Contact forces on a line: energy bounds for AAAABC with masses 1 : 2 : 2

Particles on a continuous line, at zero total momentum, have H = Σpᵢ²/2mᵢ − Σgᵢⱼ δ(xᵢ − xⱼ), with ħ = 1, masses m_A = 1, m_B = 2 and m_C = 2, and couplings g_AA = 2, g_AB = 1, g_AC = 1 and g_BC = 0. Like particles are bosons. Bound the bottom E of the spectrum of AAAABC, and test its stability.

Bounds given as decimals are rounded outwards (lower ones down, upper ones up), and decimal values of ε down. Percentages come from the printed numbers.

Pairs. If the kinetic energy is shared out as Σaᵢⱼpᵢⱼ², with pᵢⱼ conjugate to xᵢ − xⱼ, each attractive pair contributes at least −g²/4a. With μ the reduced mass, the naive a = 1/(10μ) drops the pairs' overall motion, and Hall and Post's a = (mᵢ + mⱼ)/(2μΣm) does not. Their optimized version also mixes spectators' momenta into each pᵢⱼ (particles are numbered alphabetically). Percentages are gaps to the best upper bound, relative to its size.
The attractive pairs AA, AB and AC get a = (1/5, 3/20, 3/20) and E ≥ 6 × (−5) + 4 × (−5/3) + 4 × (−5/3) = −130/3 (129%), or a = (1/4, 9/32, 9/32) and E ≥ 6 × (−4) + 4 × (−8/9) + 4 × (−8/9) = −280/9 (65%). With p₁₂ = (p₁ − p₂)/2, p₁₅ = (p₁ − p₅)/2 + (1/22)(p₂ + p₃ + p₄ + p₆) and p₁₆ = (p₁ − p₆)/2 + (1/22)(p₂ + p₃ + p₄ + p₅), the shares can be a = (0.4134, 0.2093, 0.2093), rounded down, and E ≥ −24.07 (27%).

Orderings. Cut space into the orderings of the particles, and split each contact's g into shares y and y′ for the two orderings that meet there. In one ordering, give the particles numbers u that step up by y from left to right. Completing the squares |∂ᵢΨ + 2mᵢuᵢΨ|², with Σmu shifted to 0, absorbs those shares and leaves the energy ε = −2[Σmu² − (Σmu)²/Σm], so E ≥ min ε. One choice is y = g/2. Another is Barta's, 2mᵢuᵢ = −∂ᵢ ln ψ for ψ = exp(−Σκᵢⱼ|xᵢ − xⱼ|) with κ = μg, and then ε is ψ's local energy. Mirror images are counted together.
Here κ = 1 (AA), 2/3 (AB), 2/3 (AC) and 0 (BC).
ordering | ε for y = g/2 | 2mu from ψ | its ε
AAAABC | −26 | −13/3, −7/3, −1/3, 5/3, 8/3, 8/3 | −154/9
AAAACB | −26 | −13/3, −7/3, −1/3, 5/3, 8/3, 8/3 | −154/9
AAABAC | −21 | −13/3, −7/3, −1/3, 4/3, 3, 8/3 | −170/9
AAABCA | −14 | −13/3, −7/3, −1/3, 4/3, 4/3, 13/3 | −202/9
AAACAB | −21 | −13/3, −7/3, −1/3, 4/3, 3, 8/3 | −170/9
AAACBA | −14 | −13/3, −7/3, −1/3, 4/3, 4/3, 13/3 | −202/9
AABAAC | −22 | −13/3, −7/3, 0, 1, 3, 8/3 | −170/9
AABACA | −13 | −13/3, −7/3, 0, 1, 4/3, 13/3 | −202/9
AABCAA | −10 | −13/3, −7/3, 0, 0, 7/3, 13/3 | −218/9
AACAAB | −22 | −13/3, −7/3, 0, 1, 3, 8/3 | −170/9
AACABA | −13 | −13/3, −7/3, 0, 1, 4/3, 13/3 | −202/9
ABAAAC | −29 | −13/3, −4/3, −1, 1, 3, 8/3 | −154/9
ABAACA | −18 | −13/3, −4/3, −1, 1, 4/3, 13/3 | −62/3
ACAAAB | −29 | −13/3, −4/3, −1, 1, 3, 8/3 | −154/9
BAAAAC | −42 | −8/3, −3, −1, 1, 3, 8/3 | −122/9
Halving is limited by BAAAAC, where u = (0, 1/2, 3/2, 5/2, 7/2, 4) and E ≥ −2[53 − 16²/8] = −42 (122%). Barta's choice is limited by AABCAA, and gives E ≥ −218/9 (28%).

Best shares. Maximizing min ε, with y + y′ ≥ g at each contact, is a convex problem, whose solution is rounded here. The last column compares its multipliers with the orderings' probabilities in the best one-term trial state, each rounded so that they add up to 1.
ordering | y | ε | probability
AAAABC | 1, 1, 1, 0, 0 | −19.00 | 0.068 / 0.072
AAAACB | 1, 1, 1, 0, 0 | −19.00 | 0.068 / 0.072
AAABAC | 1, 1, 0.47, 1, −0.42 | −19.05 | 0.068 / 0.069
AAABCA | 1, 1, 0.49, 0, 1.42 | −19.03 | 0.065 / 0.058
AAACAB | 1, 1, 0.47, 1, −0.42 | −19.05 | 0.068 / 0.069
AAACBA | 1, 1, 0.49, 0, 1.42 | −19.03 | 0.065 / 0.058
AABAAC | 1, 0.95, 0.53, 1, −0.43 | −19.04 | 0.068 / 0.069
AABACA | 1, 0.96, 0.51, 0.04, 1.43 | −18.99 | 0.066 / 0.058
AABCAA | 1, 0.96, 0, 0.96, 1 | −19.06 | 0.064 / 0.054
AACAAB | 1, 0.95, 0.53, 1, −0.43 | −19.04 | 0.068 / 0.069
AACABA | 1, 0.96, 0.51, 0.04, 1.43 | −18.99 | 0.066 / 0.057
ABAAAC | 1.44, 0.05, 1, 1, −0.44 | −19.06 | 0.067 / 0.073
ABAACA | 1.44, 0.04, 1, 0.04, 1.44 | −19.02 | 0.067 / 0.061
ACAAAB | 1.44, 0.05, 1, 1, −0.44 | −19.06 | 0.067 / 0.073
BAAAAC | −0.44, 1, 1, 1, −0.44 | −18.99 | 0.065 / 0.088
So E ≥ −19.06, and with six decimals in y, E ≥ −19.03 (0.74%, 0.1 s).

Upper bounds. The state exp(−Σ c × gap between neighbours) is continuous if each rate c depends only on the two groups that the gap separates, and an ordering then has weight Π1/c, as does its mirror image.
Barta's ψ has c = 13/3 (A|AAABC), 8/3 (B|AAAAC), 8/3 (C|AAAAB), 20/3 (AA|AABC), 17/3 (AB|AAAC), 17/3 (AC|AAAB), 16/3 (BC|AAAA), 7 (AAA|ABC) and 20/3 (AAB|AAC), and the weighted mean of its ε gives E ≤ −18.50. Rates (4.2, 3.5, 3.5, 6.6, 6.2, 6.2, 5.9, 7.1, 7.1) give −18.82, and a sum of six such terms gives −18.89 (12 s).

Result. The same method bounds the fragments, whose energies are the break-up thresholds. For the whole cluster, −19.03 ≤ E ≤ −18.89. The thresholds obey E(AAAAB) ≥ −14.34, E(AAAAC) ≥ −14.34, E(AAAA) + E(BC) ≥ −10.00 and E(AAABC) ≥ −9.28, and the rest are no lower than the last, so AAAABC is stable by at least 4.5.